Second-order perturbation theory made rigorous: a lower bound on the ⁴S° energy of Sn⁴⁵⁺

In Sn⁴⁵⁺, N = 5 electrons move around a fixed nucleus of charge Z = 50. In atomic units their nonrelativistic Hamiltonian is H = Σ h_i + Σ 1/r_ij, with h = −½∇² − Z/r and the second sum over the 10 pairs. We bound E, the lowest energy with total spin S = 3/2, orbital angular momentum L = 0 and odd parity, in the continuum and not just in a basis set. H conserves those and the z components of S and L, so we fix them all. States and levels of H always mean those of this sector. Working is shown rounded, but the final bounds have been verified in interval arithmetic from the exact integrals. Bounds on E are rounded outwards, and the windows between them come from the printed numbers. Some other working uses unrounded values, so its last digits may not match, and a number printed as zero may only be small.

Shells and pairs
The levels of h are −Z²/2n², which is −1250 for the K shell (1s) and −312.5 for the L shell (2s and 2p). Call everything orthogonal to them external, or X. There h ≥ −Z²/18 = −138.9. The lowest occupation of the shells is K²L³, with a one-electron energy of −(11/8)Z² = −3437.5. Its only ⁴S° term comes from the configuration 1s² 2p³. Call it Φ. Here are the hydrogenic pair states ψ, with the mean number of pairs that Φ has in each. The last column is the squared norm of the part of ψ/r₁₂ in which both electrons are external.
pair | number | ⟨r₁₂⟩ | ⟨1/r₁₂⟩ | both external
1s² ¹S | 1 | 0.04375 | 31.25 | 479
1s2s ¹S | 0 | 0.1234 | 11.59 | –
1s2s ³S | 0 | 0.1252 | 9.396 | –
1s2p ¹P° | 3/2 | 0.1022 | 12.99 | 47.2
1s2p ³P° | 9/2 | 0.1076 | 11.29 | 11.0
2s² ¹S | 0 | 0.1693 | 7.520 | –
2s2p ¹P° | 0 | 0.1345 | 9.570 | –
2s2p ³P° | 0 | 0.1781 | 6.641 | –
2p² ¹S | 0 | 0.1366 | 10.84 | –
2p² ³P | 3 | 0.1444 | 8.203 | 9.02
2p² ¹D | 0 | 0.1413 | 9.258 | –
The pairs 2s² ¹S and 2p² ¹S have the same symmetry. The element between them is 0.03775 for r₁₂.

The upper bound
Summed over the pairs, the repulsion is 31.25 + (3/2)·12.99 + (9/2)·11.29 + 3·8.203 = 126.1, so the hydrogenic state has the energy −3311.4. With Z − q in place of Z in its orbitals, it has −(11/8)(Z² − q²) + 2.523(Z − q). That is least at q = 0.917, and gives E ≤ −3312.5. Hydrogenic orbitals with the separate charges 49.6 for 1s and 47.7 for 2p give E ≤ −3313.4.

Floors under the other states
Bazley's inequality says that 1/r₁₂ ≥ Π(Π r₁₂ Π)⁻¹Π for any projector Π on pair states. For each pair we may choose Π according to where the other electrons are, since that commutes with everything that acts on the pair. Take Π to project on the KK, KL or LL pair states, whichever makes the number of K electrons 2. The resulting Hamiltonian conserves the occupation of the shells. With two K electrons, each pair within the K and L shells keeps a repulsion of 1/⟨r₁₂⟩. The exception is 2s² ¹S with 2p² ¹S, whose 2 × 2 matrix has to be inverted. That gives them 6.295 and 7.799, with −1.739 between them. All other pairs keep nothing.

In K²L²X, the K and L electrons must have spin 1. Of such terms, 1s² 2s 2p ³P° keeps the least repulsion, 22.86 + (1/2)·8.103 + (3/2)·7.985 + (1/2)·9.788 + (3/2)·9.291 + 5.614 = 63.3. In the same way, each other occupation that occurs in the sector has a floor under its energy.
occupation | one-electron energy ≥ | lowest term | repulsion kept | floor
K²L²X | −3263.9 | 1s² 2s 2p ³P° | 63.3 | −3200.6
K²LX² | −3090.3 | 1s² 2s ²S | 38.9 | −3051.4
KL⁴ | −2500.0 | – | 0 | −2500.0
KL³X | −2326.4 | – | 0 | −2326.4
KL²X² | −2152.8 | – | 0 | −2152.8
L⁵ | −1562.5 | – | 0 | −1562.5
L⁴X | −1388.9 | – | 0 | −1388.9
L³X² | −1215.3 | – | 0 | −1215.3
Of the remaining occupations that symmetry doesn't rule out, K²X³ has the lowest floor, −2893.8.
Φ itself keeps a repulsion of 100.1, for an energy of −3337.4. So far, then, E ≥ −3337.4.

Treating Φ exactly
We needn't give up any repulsion in Φ. Let μ = ⟨Φ|H|Φ⟩ = −3311.4, and let R = (H − μ)Φ be the residual. Divide the states orthogonal to Φ into parts, such that H is at least the operator that equals μ + g_c on part c, and let w_c be the squared norm of R in that part. For a state aΦ + Σ χ_c, completing the square in each χ_c gives
⟨H − μ + x⟩ ≥ x|a|² + Σ [2 Re(a⟨χ_c|R⟩) + (x + g_c)|χ_c|²] ≥ [x − Σ w_c/(x + g_c)]|a|².
So E ≥ μ − x whenever every x + g_c is positive and x ≥ Σ w_c/(x + g_c). This is the Feshbach–Schur, or Löwdin, bound. Each gap g_c is a floor less μ.

Since Φ is an eigenstate of Σ h_i, R is just the part of (Σ 1/r_ij)Φ that is orthogonal to Φ. Its weight in KL²X² is (3/2)·47.2 + (9/2)·11.0 = 120. Its weight in K²L²X can be estimated from the spherical mean Y(r) of the potential that an outer electron feels from the others. The external part of Y times its orbital has a squared norm of ⟨Y²⟩ less the part within K and L, which is 2042 − 1801 = 241 for 2p. That adds up to 722 over the outer electrons, and with exchange and the other moves it is 572. Its whole squared norm is the variance σ² = 1530, and the lowest gap is g = 110.8. Temple's inequality would give x = σ²/g = 13.8. Our inequality with a single part needs x(x + 110.8) = 1530, or x = 12.4. But not all of R lies at the lowest floor. With one part for each occupation, x = 5.7:
part | weight w | gap g | w/(x + g)
K²L²X | 572 | 110.8 | 4.9
K²LX² | 27.1 | 260.0 | 0.1
KL⁴ | 93.4 | 811.4 | 0.1
KL³X | 215 | 985.0 | 0.2
KL²X² | 120 | 1159 | 0.1
L⁵ | 1.20 | 1749 | 0.0
L⁴X | 21.7 | 1922 | 0.0
L³X² | 479 | 2096 | 0.2

Step 1
We can divide a part further by the hydrogenic shell n of its external electrons, counting the continuum as n = ∞. Beyond shell n, each has h ≥ −Z²/2(n + 1)². At each step we try separating the next shell wherever we can, as far as n = 4 for one external electron and n = 3 for two.

The Hamiltonian H′ behind the floors discards D = H − H′ ≥ 0, whose mean in Φ is Δ = 126.1 − 100.1 = 26.0. With P = |Φ⟩⟨Φ|, our bound amounts to dropping (1 − P)D(1 − P). If we drop (1 − τP)D(1 − τP) instead, R is multiplied by τ, and Φ loses (1 − τ)²Δ. Writing s = Σ w_c/(x + g_c), the condition becomes x ≥ (1 − τ)²Δ + τ²s, which at the best τ is x ≥ sΔ/(s + Δ).

Of the six divisions that we try, we list the best two.
try | x falls by
separate n = 3 in K²L²X | 1.1
separate n = 3 in K²LX² | 0.0
use the discarded repulsion | 1.0
So we separate n = 3 in K²L²X. Then x = 4.6, with:
part | weight w | gap g | w/(x + g)
K²L²X with n = 3 for X | 183 | 110.8 | 1.6
K²L²X with n ≥ 4 for X | 390 | 171.6 | 2.2

Step 2
The floors don't need any repulsion in Φ. So where Π would put a pair's electron back in the L shell to make K²L³, we can instead project on pairs with that electron in shell n = 3. The largest eigenvalue of r₁₂ is under 13.62/Z with a K partner and 16.81/Z with an L partner, so that shell's floor in K²L²X rises by 50(2/13.62 + 2/16.81) = 13.3. But Φ then keeps only its KK repulsion, so Δ grows to 103.3.

Of the six divisions that we try, we list the best one.
try | x falls by
separate n = 4 in K²L²X | 0.3
let the n = 3 electron of K²L²X feel the repulsion | 0.2
use the discarded repulsion | 0.7
So we use the discarded repulsion. Then x = 3.9, with s = 4.6.

Step 3
Of the six divisions that we try, we list the best three.
try | x falls by
separate n = 4 in K²L²X | 0.2
separate n = 3 in K²LX² | 0.0
separate n = 3 in L³X² | 0.0
let the n = 3 electron of K²L²X feel the repulsion | −0.3
We keep a try only if it lowers x by at least 0.2, before rounding. Here none does, so we stop.

The proof
Take x = 4.0. The lowest gap of any state is 110.8, so every x + g_c is positive, and Σ w_c/(x + g_c) = 182.90/114.80 + 389.51/175.57 + 27.055/263.97 + 93.435/815.36 + 214.94/988.97 + 120.11/1162.6 + 1.2043/1752.9 + 21.711/1926.5 + 478.96/2100.1 = 4.59. With Δ = 26.01, that makes sΔ/(s + Δ) = 3.90 ≤ x. So E ≥ μ − 4.0, with μ ≥ −3311.4.

Result
−3315.4 ≤ E ≤ −3313.4. The window of 2.0 is 1.6% of the hydrogenic state's repulsion, where Bazley's inequality alone left 24.0. For comparison, we try the hydrogenic states of six other terms, each at its best q. Three come out below our window, and the highest of those is 1s² 2s 2p² ²D. It has a repulsion of 2.440Z, so with q = 0.887 its energy is at most −3316.5. That proves that the lowest ⁴S° state lies at least 1.1 above the lowest ²D state.